Sums of squares for the Heisenberg chain in a field

Each site n ∈ ℤ has a spin ½, with Pauli matrices Xₙ, Yₙ, Zₙ, and

H = Σₙ [YₙYₙ₊₁ + ZₙZₙ₊₁ + XₙXₙ₊₁ − 2 Zₙ].

Bound the ground-state energy per site, e, by writing H as a constant plus squares.

Bounds are rounded outwards (lower ones down, upper ones up), but values after ≈ are rounded to the nearest. Gaps come from the printed numbers.

Term by term, e ≥ −5. Anticommuting terms do better: (Y₁Y₂ + X₂X₃ − 2Z₂)² = 6, which leaves Z₁Z₂, so e ≥ −√6 − 1 ≥ −3.450.

A square A†A has a nonnegative mean, and a Pauli string's lies in [−1, 1]. Write ≃ for equality once summed over translates.
A = 9 − 5Z₂ + 4X₁X₂ + 4Y₁Y₂ + 6Z₂Z₃ has A†A = 174 − 90Z₂ − 60Z₃ + 72X₁X₂ + 72Y₁Y₂ − 32Z₁Z₂ + 108Z₂Z₃ ≃ 174 − 150Z₁ + 72X₁X₂ + 72Y₁Y₂ + 76Z₁Z₂.
The summand of H is then ≃ (1/75) A†A − 58/25 + (1/25) X₁X₂ + (1/25) Y₁Y₂ − (1/75) Z₁Z₂, so e ≥ −58/25 − 1/25 − 1/25 − 1/75 = −181/75 ≈ −2.4133.

A better choice:
B = 1 − Z₁ − Z₂ + Z₁Z₂ has B†B = 4 − 4Z₁ − 4Z₂ + 4Z₁Z₂ ≃ 4 − 8Z₁ + 4Z₁Z₂.
C = 12 − 5Z₂ + 6X₁X₂ + 6Y₁Y₂ + 7Z₂Z₃ has C†C = 290 − 120Z₂ − 70Z₃ + 144X₁X₂ + 144Y₁Y₂ − 72Z₁Z₂ + 168Z₂Z₃ ≃ 290 − 190Z₁ + 144X₁X₂ + 144Y₁Y₂ + 96Z₁Z₂.
The summand of H is then ≃ (1/12) B†B + (1/144) C†C − 169/72 − (1/72) Z₁, so e ≥ −169/72 − 1/72 = −85/36 ≈ −2.3611.

A better choice:
D = 9 − 8Z₂ − 5Z₃ − 4iX₁Y₂ + 4Y₁Y₂ + 3X₂X₃ + Y₂Y₃ + 3Z₂Z₃ + 2Y₁Z₂Y₃ has D†D = 225 − 32Z₁ − 174Z₂ − 138Z₃ + 64X₁X₂ + 72Y₁Y₂ + 48X₂X₃ + 128Z₂Z₃ − 24Y₁Y₃ − 24X₁X₂Z₃ + 24X₁Z₂X₃ − 28Y₁Y₂Z₃ + 36Y₁Z₂Y₃ ≃ 225 − 344Z₁ + 112X₁X₂ + 72Y₁Y₂ + 128Z₁Z₂ − 24Y₁Y₃ − 24X₁X₂Z₃ + 24X₁Z₂X₃ − 28Y₁Y₂Z₃ + 36Y₁Z₂Y₃.
E = 10Z₂ + 3Z₃ − 2Y₁Y₂ − 8X₂X₃ − 6Y₂Y₃ + 4Z₂Z₃ + 3Z₃Z₄ − 7X₁X₃ − 6Y₁Y₃ − 2Y₁Z₂Y₃ + 9Z₂Z₃Z₄ has E†E = 408 + 102Z₂ + 80Z₃ + 90Z₄ + 112X₁X₂ + 72Y₁Y₂ + 48X₂X₃ + 88Y₂Y₃ − 36Z₂Z₃ + 180Z₃Z₄ − 16Y₁Y₃ − 84Z₁Z₃ + 78Z₂Z₄ − 140X₁Z₂X₃ + 20Y₁Y₂Z₃ − 120Y₁Z₂Y₃ − 28Z₁Z₂Z₃ + 108X₂X₃Z₄ + 144Y₂Y₃Z₄ + 60Z₂Z₃Z₄ − 12Y₁Y₂Z₃Z₄ ≃ 408 + 272Z₁ + 160X₁X₂ + 160Y₁Y₂ + 144Z₁Z₂ − 16Y₁Y₃ − 6Z₁Z₃ + 108X₁X₂Z₃ − 140X₁Z₂X₃ + 164Y₁Y₂Z₃ − 120Y₁Z₂Y₃ + 32Z₁Z₂Z₃ − 12Y₁Y₂Z₃Z₄.
F = 8 − 4Z₂ − 2Z₃ + 6Y₁Y₂ + 3X₂X₃ + 7Y₂Y₃ + Z₃Z₄ + 7Y₁Y₃ − Y₁Z₂Y₃ − 2Z₂Z₃Z₄ has F†F = 233 − 82Z₂ − 32Z₃ − 4Z₄ + 194Y₁Y₂ + 48X₂X₃ + 196Y₂Y₃ − 26Z₂Z₃ + 32Z₃Z₄ + 204Y₁Y₃ + 8Z₂Z₄ − 30Y₁Y₂Z₃ − 72Y₁Z₂Y₃ + 28X₂X₃Z₄ + 12Y₂Y₃Z₄ − 40Z₂Z₃Z₄ + 12Y₁Y₂Z₃Z₄ ≃ 233 − 118Z₁ + 48X₁X₂ + 390Y₁Y₂ + 6Z₁Z₂ + 204Y₁Y₃ + 8Z₁Z₃ + 28X₁X₂Z₃ − 18Y₁Y₂Z₃ − 72Y₁Z₂Y₃ − 40Z₁Z₂Z₃ + 12Y₁Y₂Z₃Z₄.
The summand of H is then ≃ 0.00644 D†D + 0.00118 E†E + 0.00089 F†F − 2.13781 − 0.00058 Z₁ + 0.0472 X₁X₂ + 0.00042 Y₁Y₂ + 0.00042 Z₁Z₂ − 0.00812 Y₁Y₃ − 0.00004 Z₁Z₃ + 0.0022 X₁X₂Z₃ + 0.01064 X₁Z₂X₃ + 0.00282 Y₁Y₂Z₃ − 0.02616 Y₁Z₂Y₃ − 0.00216 Z₁Z₂Z₃ + 0.00348 Y₁Y₂Z₃Z₄, so e ≥ −2.24205, after subtracting the sizes of the leftover strings.

Matrix-product states of bond dimension χ give e ≤ −1.980 (χ = 2), −2.014 (χ = 4), −2.019 (χ = 8) and −2.020 (χ = 16 to 32). From its unrounded means, the best has ⟨D†D⟩ = 7.1, ⟨E†E⟩ = 77 and ⟨F†F⟩ = 16. With their weights these contribute 0.046 + 0.091 + 0.014 = 0.151 to its excess of about 0.222 over −2.24205, and the leftover strings the rest. The best product state found has −1.500, which puts the correlation energy at about 0.520. Gaps to −2.020 below are fractions of that.

A semidefinite program finds the best squares built from all strings, of limited length, in a window of sites, with leftover terms of H bounded by their size:

most factors | most sites spanned | window | strings | e ≥ | gap | time
1 | 1 | 4 | 13 | −3.00001 | 188% | 0.01 s
1 | 1 | 12 | 37 | −3.00001 | 188% | 0.02 s
2 | 2 | 4 | 40 | −2.136 | 22% | 0.01 s
2 | 2 | 10 | 112 | −2.070 | 9.6% | 0.08 s
2 | 3 | 6 | 100 | −2.093 | 14% | 0.06 s
3 | 3 | 4 | 112 | −2.136 | 22% | 0.04 s
3 | 3 | 6 | 208 | −2.085 | 13% | 0.4 s
2 | 3 | 10 | 184 | −2.056 | 6.9% | 0.4 s
3 | 3 | 8 | 304 | −2.065 | 8.7% | 3 s
3 | 4 | 6 | 397 | −2.082 | 12% | 3 s

So −2.056 ≤ e ≤ −2.020. The lower bound comes from the row (2, 3, 10), by a separate certificate that is not printed. The row (2, 3, 10) falls from −2.056 to −2.063 when the squares may not use Yₙ anywhere, −2.063 without Xₙ, −2.063 without Zₙ, −2.061 without XₙYₙ₊₁, −2.061 without YₙXₙ₊₁, −2.061 without YₙZₙ₊₁, −2.061 without ZₙYₙ₊₁ and −2.058 without the identity. Other strings, which it uses no more than these, were not tested.

uncertified mean | best row's optimum | trial state
YₙYₙ₊₁ | −0.577 | −0.560
ZₙZₙ₊₁ | −0.388 | −0.372
XₙXₙ₊₁ | −0.577 | −0.561
Zₙ | 0.257 | 0.264
YₙYₙ₊₂ | 0.320 | 0.292
ZₙZₙ₊₂ | 0.087 | 0.084
XₙXₙ₊₁Zₙ₊₂ | −0.354 | −0.342
XₙZₙ₊₁Xₙ₊₂ | 0.236 | 0.214
YₙYₙ₊₁Zₙ₊₂ | −0.354 | −0.342